H₅⁴⁺ as a centred square, lowest π state: a two-sided bound from Temple's inequality, with the next level bounded by Sturmians

An electron moves around these fixed nuclei, with positions (x, y, z) in bohr:
  1: charge 1 at (0, 0, 0)
  2: charge 1 at (1.2, 0, 0)
  3: charge 1 at (0, 1.2, 0)
  4: charge 1 at (−1.2, 0, 0)
  5: charge 1 at (0, −1.2, 0)
E is the lowest level that is odd in z. In atomic units, without the constant repulsion between the nuclei, H = −∇²/2 + V, where V is the sum over the nuclei of −(charge)/(distance from the nucleus). The lowest such state is χ = z times a positive function, as it has no nodes beyond those that its symmetry forces. Since ∇²χ = 0, ∇²(χf) = χΔf, where Δf = ∇²f + 2∇χ·∇f/χ.
A variational calculation with many Gaussians gives E ≈ −1.9231 (computed). It guides the search, but the proof does not rely on it. The task is to bound E from both sides, without a basis set. Proved bounds are rounded outwards at each step, and the window comes from the printed bounds.

Let E₁ be the next level among states that are odd in z and even in x and y, as the lowest one is. On these states (H − E)(H − E₁) ≥ 0, as no level lies between. For a trial state with mean ⟨H⟩ < E₁ and variance σ² = ⟨H²⟩ − ⟨H⟩², that gives
  ⟨H⟩ − σ²/(E₁ − ⟨H⟩) ≤ E ≤ ⟨H⟩ (Temple's inequality).
E₁ may be replaced by a proved lower bound that is still above ⟨H⟩, but not by a variational estimate, which is too high. So first bound E₁ from below.

Let T = (k² − ∇²)/2. By the Birman–Schwinger principle, H has as many levels below −k²/2 as −kT⁻¹V has eigenvalues above k. For one nucleus of charge Z, that operator's eigenvalues are Z/n, and its eigenfunctions are the Sturmians of shell n, which are hydrogen-like orbitals that all have the exponent k. Keep the shells n ≤ N on each nucleus, and raise its other eigenvalues to Z/(N + 1). In the inner product ⟨f|T|g⟩, that gives
  −kT⁻¹V ≤ C + F,
where the number C is the sum of Z/(N + 1) over the nuclei, and F is the sum of Z(1/n − 1/(N + 1)) times the projection on each shell that is kept. F has finite rank, so its eigenvalues are those of a small matrix of the Sturmians' overlaps. These are polynomials times exponentials, such as (1 + kR) exp(−kR) for two 1s Sturmians a distance R apart. If C plus F's second largest eigenvalue on these states is at most k, then E₁ ≥ −k²/2. Each step tries one more shell on each group of nuclei, up to N = 3, and keeps the best if it gains enough. Here are the smallest such k, rounded up, as shells are added, where N is listed for the groups of nuclei {1} and {2, 3, 4, 5}:
  N | size of the matrix | C | k | F's two largest eigenvalues | −k²/2, rounded down
  2, 2 | 3 | 1.667 | 1.75 | 0.440, 0.076 | −1.54
  3, 2 | 4 | 1.583 | 1.69 | 0.530, 0.106 | −1.43
  2, 3 | 7 | 1.333 | 1.5 | 0.782, 0.159 | −1.13 (kept)
One more step, not shown, raises the bound by less than 5% of its distance from the computed E, so it is not kept. At k = 1.5, the condition was verified in interval arithmetic, which proves E₁ ≥ −1.13.

Terms that are alike share a coefficient, and are written as sums:
  Σ is over all the nuclei
  Σ_A is over nucleus 1
  Σ_B is over nuclei 2, 3, 4 and 5
  Σ_K is over the pairs (1, 2), (1, 3), (1, 4) and (1, 5), 1.2 apart
  Σ_L is over the pairs (2, 3), (2, 5), (3, 4) and (4, 5), 1.7 apart
Inside a sum, a is the electron's distance from the first nucleus and b from the second. So |∇a| = 1 and Δa = 4/a, and c = ∇a·∇b is the cosine of the angle between the directions to the two nuclei. Also r² = x² + y² + z².

Now take ψ = χP, with P a combination of Slater-like functions, so that Hψ = χ(VP − ΔP/2). The variance is the mean square of Hψ/ψ − ⟨H⟩, the deviation of the local energy. The tables of regions show where that is large, but do not steer the search. Each round scans a fixed list of functions, with exponents and constants sized from the variational calculation, skipping any that are nearly combinations of those in use. Of the candidates that do not raise ⟨H⟩ too far, it keeps the one that gives the least σ². The others shown are sampled afterwards, favouring a low σ² or ⟨H⟩ but leaving out near-ties with the one kept. These rounds are only computed, and the last state is then treated rigorously.

Using the computed E, draw an exponent at random near 0.9√(−2E), and round it. Start with equal orbitals on all the nuclei, P = Σ(exp(−1.9a)).
Then ⟨H⟩ ≈ −1.83 and σ² ≈ 0.51. Temple's correction is about 0.51/0.70 ≈ 0.73.

Round 1. The variance comes from these regions:
  region | probability | share of σ² | mean deviation there
  within 0.5 of nucleus 1 | 1% | 6% | 1.1
  within 0.5 of nucleus 2, 3, 4 or 5 | 2% | 58% | 3.0
  in between | 96% | 36% | −0.09
  over 3 from every nucleus | 1% | under 0.5% | −0.21
Some of the candidates have these Laplacians:
  f = exp(−1.9√(2 + r²)), Δf = (3.61r²/(2 + r²) + 1.9r²/((2 + r²)√(2 + r²)) − 9.5/√(2 + r²)) exp(−1.9√(2 + r²)).
  f = Σ_L(exp(−0.95a − 0.95b)), Δf = Σ_L((−3.8/a − 3.8/b + 1.805(1 + c)) exp(−0.95a − 0.95b)).
  f = Σ_L(exp(−0.95a − 0.95b)/(a + b)), Δf = Σ_L((−3.8/(a(a + b)) − 3.8/(b(a + b)) + 1.805(1 + c)/(a + b) − 4/(a(a + b)²) − 4/(b(a + b)²) + 3.8(1 + c)/(a + b)² + 4(1 + c)/(a + b)³) exp(−0.95a − 0.95b)).
  f = z² exp(−1.9√(2 + r²))/(2 + r²), Δf = (6/(2 + r²) − 17.1z²/((2 + r²)√(2 + r²)) − 18z²/(2 + r²)² + 3.61r²z²/(2 + r²)² + 9.5r²z²/((2 + r²)²√(2 + r²)) + 8r²z²/(2 + r²)³) exp(−1.9√(2 + r²)).
  f = Σ_K(exp(−0.38a − 1.52b)), Δf = Σ_K((−1.52/a − 6.08/b + 0.1444(17 + 8c)) exp(−0.38a − 1.52b)).
  f = exp(−3√(5 + r²)), Δf = (9r²/(5 + r²) + 3r²/((5 + r²)√(5 + r²)) − 15/√(5 + r²)) exp(−3√(5 + r²)).
With the coefficients that minimize σ² for each of the 84 candidates, the results include:
  function | its coefficient | ⟨H⟩ | σ²
  exp(−1.9√(2 + r²)) | 38 | −1.9210 | 0.0110
  Σ_L(exp(−0.95a − 0.95b)) | −22 | −1.8910 | 0.126
  Σ_L(exp(−0.95a − 0.95b)/(a + b)) | no gain (meaning under about 1%)
  z² exp(−1.9√(2 + r²))/(2 + r²) | 17 | −1.8824 | 0.244
  Σ_K(exp(−0.38a − 1.52b)) | −3.9 | −1.8668 | 0.277
  exp(−3√(5 + r²)) | 1900 | −1.8990 | 0.0431
Keep exp(−1.9√(2 + r²)). Rounded, P = Σ(exp(−1.9a)) + 40 exp(−1.9√(2 + r²)).
Then ⟨H⟩ ≈ −1.921 and σ² ≈ 0.011. Temple's correction is about 0.011/0.79 ≈ 0.014.

Round 2. The variance comes from these regions:
  region | probability | share of σ² | mean deviation there
  within 0.5 of nucleus 1 | 1% | 10% | −0.33
  within 0.5 of nucleus 2, 3, 4 or 5 | 1% | 17% | 0.11
  in between | 97% | 73% | within ±0.005
  over 3 from every nucleus | 1% | under 0.5% | −0.002
Some of the candidates have these Laplacians:
  f = Σ_K(ab exp(−0.95a − 0.95b)), Δf = Σ_K((4a/b + 4b/a − 1.9a(3 + c) − 1.9b(3 + c) + 2c + 1.805ab(1 + c)) exp(−0.95a − 0.95b)).
  f = Σ_K((b − a) exp(−1.9b)), Δf = Σ_K((−4/a + 4/b − 7.6(b − a)/b + 3.8(c − 1) + 3.61(b − a)) exp(−1.9b)).
  f = Σ_L((a² − b²) exp(−6a) + (b² − a²) exp(−6b)), Δf = Σ_L((−48a + 24b²/a + 36a² − 36b² + 24bc) exp(−6a) + (24a²/b − 48b − 36a² + 24ac + 36b²) exp(−6b)).
  f = Σ_K((b² − a²) exp(−3b)), Δf = Σ_K((12a²/b − 24b − 9a² + 12ac + 9b²) exp(−3b)).
  f = z² exp(−3√(2 + r²)), Δf = (6 + 9r²z²/(2 + r²) + 3r²z²/((2 + r²)√(2 + r²)) − 27z²/√(2 + r²)) exp(−3√(2 + r²)).
  f = Σ_L((a + b) exp(−0.95a − 0.95b)), Δf = Σ_L((4/a − 3.8(a + b)/a + 4/b − 3.8(a + b)/b − 3.8(1 + c) + 1.805(1 + c)(a + b)) exp(−0.95a − 0.95b)).
With the coefficients that minimize σ² for each of the 83 candidates, the results include:
  function | its coefficient | ⟨H⟩ | σ²
  Σ_K(ab exp(−0.95a − 0.95b)) | −0.038 | −1.9211 | 0.0108
  exp(−3√(5 + r²)) | no gain
  Σ_K((b − a) exp(−1.9b)) | 0.34 | −1.9221 | 0.00333
  Σ_L((a² − b²) exp(−6a) + (b² − a²) exp(−6b)) | 0.059 | −1.9217 | 0.00775
  Σ_K((b² − a²) exp(−3b)) | 0.27 | −1.9227 | 0.00251
  z² exp(−3√(2 + r²)) | −35 | −1.9227 | 0.00369
  Σ_L((a + b) exp(−0.95a − 0.95b)) | no gain
Keep Σ_K((b² − a²) exp(−3b)). Rounded, P = Σ(exp(−1.9a)) + 20 exp(−1.9√(2 + r²)) + 0.27 Σ_K((b² − a²) exp(−3b)).
Then ⟨H⟩ ≈ −1.9228 and σ² ≈ 0.0025. Temple's correction is about 0.0025/0.79 ≈ 0.0032.

Round 3. The variance comes from these regions:
  region | probability | share of σ² | mean deviation there
  within 0.5 of nucleus 1 | 1% | 9% | 0.02
  within 0.5 of nucleus 2, 3, 4 or 5 | 1% | 28% | 0.14
  in between | 97% | 63% | −0.001
  over 3 from every nucleus | 1% | under 0.5% | −0.016
Some of the candidates have these Laplacians:
  f = r² exp(−1.9√(5 + r²)), Δf = (10 + 3.61r⁴/(5 + r²) + 1.9r⁴/((5 + r²)√(5 + r²)) − 17.1r²/√(5 + r²)) exp(−1.9√(5 + r²)).
  f = Σ_L(ab exp(−1.5a − 1.5b)), Δf = Σ_L((4a/b + 4b/a − 9a − 9b + 2c + 4.5ab − 3ac − 3bc + 4.5abc) exp(−1.5a − 1.5b)).
  f = Σ_K(exp(−0.95a − 0.95b)), Δf = Σ_K((−3.8/a − 3.8/b + 1.805(1 + c)) exp(−0.95a − 0.95b)).
  f = Σ_K(a exp(−1.9b)), Δf = Σ_K((4/a − 7.6a/b + 3.61a − 3.8c) exp(−1.9b)).
  f = Σ_L(b exp(−1.9a) + a exp(−1.9b)), Δf = Σ_L((4/b − 7.6b/a + 3.61b − 3.8c) exp(−1.9a) + (4/a − 7.6a/b + 3.61a − 3.8c) exp(−1.9b)).
With the coefficients that minimize σ² for each of the 82 candidates, the results include:
  function | its coefficient | ⟨H⟩ | σ²
  r² exp(−1.9√(5 + r²)) | no gain
  Σ_L(ab exp(−1.5a − 1.5b)) | 0.62 | −1.92284 | 0.00194
  z² exp(−3√(2 + r²)) | −12 | −1.92294 | 0.00104
  Σ_K(exp(−0.95a − 0.95b)) | 0.20 | −1.92266 | 0.00236
  Σ_K(a exp(−1.9b)) | 0.022 | −1.92278 | 0.00247
  Σ_L(b exp(−1.9a) + a exp(−1.9b)) | no gain
Keep z² exp(−3√(2 + r²)). Rounded, P = Σ(exp(−1.9a)) + 29 exp(−1.9√(2 + r²)) + 0.23 Σ_K((b² − a²) exp(−3b)) − 12z² exp(−3√(2 + r²)).
Then ⟨H⟩ ≈ −1.9229 and σ² ≈ 0.0011. Temple's correction is about 0.0011/0.79 ≈ 0.0014.

Round 4. The variance comes from these regions:
  region | probability | share of σ² | mean deviation there
  within 0.5 of nucleus 1 | 1% | 3% | −0.03
  within 0.5 of nucleus 2, 3, 4 or 5 | 1% | 13% | 0.02
  in between | 97% | 84% | within ±0.0005
  over 3 from every nucleus | 1% | under 0.5% | 0.013
Some of the candidates have these Laplacians:
  f = Σ_A(a² exp(−3a)), Δf = Σ_A((10 − 24a + 9a²) exp(−3a)).
  f = z² exp(−3√(5 + r²)), Δf = (6 + 9r²z²/(5 + r²) + 3r²z²/((5 + r²)√(5 + r²)) − 27z²/√(5 + r²)) exp(−3√(5 + r²)).
  f = exp(−3√(2 + r²)), Δf = (9r²/(2 + r²) + 3r²/((2 + r²)√(2 + r²)) − 15/√(2 + r²)) exp(−3√(2 + r²)).
  f = Σ_B(a² exp(−6a)), Δf = Σ_B((10 − 48a + 36a²) exp(−6a)).
With the coefficients that minimize σ² for each of the 81 candidates, the results include:
  function | its coefficient | ⟨H⟩ | σ²
  Σ_A(a² exp(−3a)) | −0.31 | −1.92295 | 0.00100
  Σ_L(exp(−0.95a − 0.95b)) | 0.27 | −1.92300 | 8.60×10⁻⁴
  z² exp(−3√(5 + r²)) | 48 | −1.92297 | 7.72×10⁻⁴
  exp(−3√(2 + r²)) | −11 | −1.92297 | 7.22×10⁻⁴
  Σ_B(a² exp(−6a)) | 0.55 | −1.92294 | 9.92×10⁻⁴
Keep exp(−3√(2 + r²)). Rounded, P = Σ(exp(−1.9a)) + 31 exp(−1.9√(2 + r²)) + 0.23 Σ_K((b² − a²) exp(−3b)) − 16z² exp(−3√(2 + r²)) − 10 exp(−3√(2 + r²)).
Then ⟨H⟩ ≈ −1.92298 and σ² ≈ 7.3×10⁻⁴. Temple's correction is about 7.3×10⁻⁴/0.79 ≈ 9.2×10⁻⁴.
One more round finds a smaller σ², but it is below the search's preset floor on σ², so that state is not kept, and the search stops.

For the last state kept, integration with interval arithmetic on boxes, with separate bounds at the nuclei and far away, gives −1.923059 ≤ ⟨H⟩ ≤ −1.922902 and σ² ≤ 7.34×10⁻⁴. Temple's correction is at most 7.34×10⁻⁴/0.792 ≤ 9.27×10⁻⁴, which proves −1.923986 ≤ E ≤ −1.922902, a window of 0.0011.